Glauber dynamics of a lattice gas on the diamond chain

Every site of the diamond chain (each hub site has 4 slanted bonds; each side site has 2 slanted bonds and 1 vertical bond) has a particle (●) or none (○). A configuration's weight has a factor 2 per slanted bond with both ends occupied, 1/4 per vertical bond with both ends occupied, 1/5 per particle on hub sites and 3 per particle on side sites. At rate 1 each site is redrawn given the rest. Bound the generator's least nonzero decay rate Δ, for all large periodic systems whose length is a multiple of 6 cells.

All bounds and ranges are rounded outwards (lower limits down, upper ones up). The percentage width comes from the printed bounds.

Dobrushin's bound. A one-site difference between two coupled copies heals at rate 1. It spreads to a neighbour no faster than its influence, the total variation by which it changes that neighbour's law. So Δ ≥ 1 − Σ influence. Throughout, outside neighbours are treated as independent, even if shared or adjacent, which only adds cases. A site's law, as one neighbour (the partner) changes, with one row for each value of its odds:
other neighbours | odds ●:○ without the partner | P(●) if the partner is ●, ○ | influence
hub site, slanted bond:
slanted ●●● | 8:5 | 16/21, 8/13 | 40/273
slanted ●●○ | 4:5 | 8/13, 4/9 | 20/117
slanted ●○○ | 2:5 | 4/9, 2/7 | 10/63
slanted ○○○ | 1:5 | 2/7, 1/6 | 5/42
side site, slanted bond:
slanted ●, vertical ● | 3:2 | 3/4, 3/5 | 3/20
slanted ●, vertical ○ | 6:1 | 12/13, 6/7 | 6/91
slanted ○, vertical ● | 3:4 | 3/5, 3/7 | 6/35
slanted ○, vertical ○ | 3:1 | 6/7, 3/4 | 3/28
side site, vertical bond:
slanted ●● | 12:1 | 3/4, 12/13 | 9/52
slanted ●○ | 6:1 | 3/5, 6/7 | 9/35
slanted ○○ | 3:1 | 3/7, 3/4 | 9/28
Here 1 − max(4·6/35, 2·20/117 + 1·9/28) gives Δ ≥ 11/35.

Pairs. Minus the generator is a sum H of projectors hₓ = 1 − (conditional average over site x), which commute unless adjacent, so H² ≥ H + Σ{h,h′} over bonds. Also {h,h′} ≥ −c(th + h′/t) for any t > 0, with c the two sites' maximal correlation given the rest. The largest distinct values:
bond | their odds without each other | joint weights | c²
slanted | 8:5, 3:4 | [[48,32], [15,20]] | 480²/(80·35·63·52) = 16/637
slanted | 4:5, 3:2 | [[24,8], [15,10]] | 120²/(32·25·39·18) = 1/39
slanted | 4:5, 3:4 | [[24,16], [15,20]] | 240²/(40·35·39·36) = 8/273
slanted | 2:5, 3:4 | [[12,8], [15,20]] | 120²/(20·35·27·28) = 4/147
vertical | 12:1, 3:1 | [[9,12], [3,1]] | 27²/(21·4·12·13) = 81/1456
vertical | 6:1, 6:1 | [[9,6], [6,1]] | 27²/(15·7·15·7) = 81/1225
vertical | 6:1, 3:1 | [[9,12], [6,2]] | 54²/(21·8·15·14) = 81/980
vertical | 3:1, 3:1 | [[9,12], [12,4]] | 108²/(21·16·21·16) = 81/784
So c ≤ 0.1712 on slanted bonds and 9/28 on vertical bonds. Then 1 − max(4·0.1712, 2·0.1712 + 1·9/28) gives Δ ≥ 0.3152.

The coefficient of h may depend on the other sites, which h leaves alone. An exact check shows {h,h′} + ah + a′h′ ≥ 0 with these a, listed by the site's odds without its partner, for partner ●, ○:
hub site, slanted bond: 8:5 → 0.15, 0.1; 4:5 → 0.17, 0.14; 2:5 → 0.16, 0.16; 1:5 → 0.13, 0.15
side site, slanted bond: 3:2 → 0.22, 0.12; 6:1 → 0.09, 0.06; 3:4 → 0.24, 0.16; 3:1 → 0.15, 0.1
side site, vertical bond: 12:1 → 0.15, 0.42; 6:1 → 0.23, 0.39; 3:1 → 0.28, 0.41
Over its bonds, a site's a add up, for example, to 0.1 + 3·0.17 = 0.61 amid slanted ●●●○ (hub); 2·0.14 + 2·0.16 = 0.6 amid slanted ●●○○ (hub); 2·0.22 + 0.15 = 0.59 amid slanted ●●, vertical ● (side); 0.12 + 0.24 + 0.23 = 0.59 amid slanted ●○, vertical ● (side); 0.06 + 0.15 + 0.39 = 0.6 amid slanted ●○, vertical ○ (side); 2·0.16 + 0.28 = 0.6 amid slanted ○○, vertical ● (side); 2·0.1 + 0.41 = 0.61 amid slanted ○○, vertical ○ (side). The largest possible sum is 0.61, so Δ ≥ 0.39.

Clusters. A semidefinite program shares the products in H² among the bonds and the connected sets of k sites, so that each set's Σb{h,h′} + Σah is ≥ 0 for every boundary. Then Δ ≥ 1 − Σa, summed over the sets that contain a site.
k | shapes | boundary cases | Δ ≥ (each a constant) | Δ ≥ (each a depends on the neighbours) | unknowns in the latter | seconds
2 | 2 | 22 | 0.329 | 0.415 | 22 | 0.02
3 | 3 | 81 | 0.670 | 0.6848 | 76 | 0.2
4 | 3 | 148 | 0.679 | 0.6871 | 114 | 1
5 | 5 | 364 | 0.6848 | 0.6874 | 189 | 20
Without the positive products of non-neighbours, k = 5 gives 0.6865.

Upper bound. Δ ≤ ⟨H²⟩/⟨H⟩ for any test function. Take Σεₓuₓ, with u = 1, 0 on ●, ○ and ε of one sign, of size 2:1 on hub and side sites. With dₓ = hₓuₓ, the ratio is 1 + 2Σ_bonds Re(ε*ε′)⟨dd′⟩/Σ_sites |ε|²⟨d²⟩. Each average lies between its extremes over all boundary conditions of a surrounding patch:
patch | ⟨d²⟩ hub | ⟨d²⟩ side | ⟨dd′⟩ slanted | ⟨dd′⟩ vertical | Δ ≤
6 sites (0.02 s) | 0.224 to 0.23 | 0.188 to 0.201 | −0.0323 to −0.0299 | 0.0449 to 0.0533 | 0.719
10 sites (0.03 s) | 0.226 to 0.228 | 0.1921 to 0.193 | −0.031 to −0.0306 | 0.0473 to 0.048 | 0.6968
14 sites (0.05 s) | 0.22673 to 0.22683 | 0.19236 to 0.19246 | −0.03082 to −0.03076 | 0.04751 to 0.04758 | 0.6928
20 sites (0.7 s) | 0.226766 to 0.22677 | 0.1924 to 0.192404 | −0.030783 to −0.03078 | 0.047536 to 0.047539 | 0.6924
Per cell, the last is 1 + (−16·0.03078 + 2·0.047539)/(4·0.22677 + 2·0.192404). So 0.6874 ≤ Δ ≤ 0.6924, a width of 0.72% of the upper bound.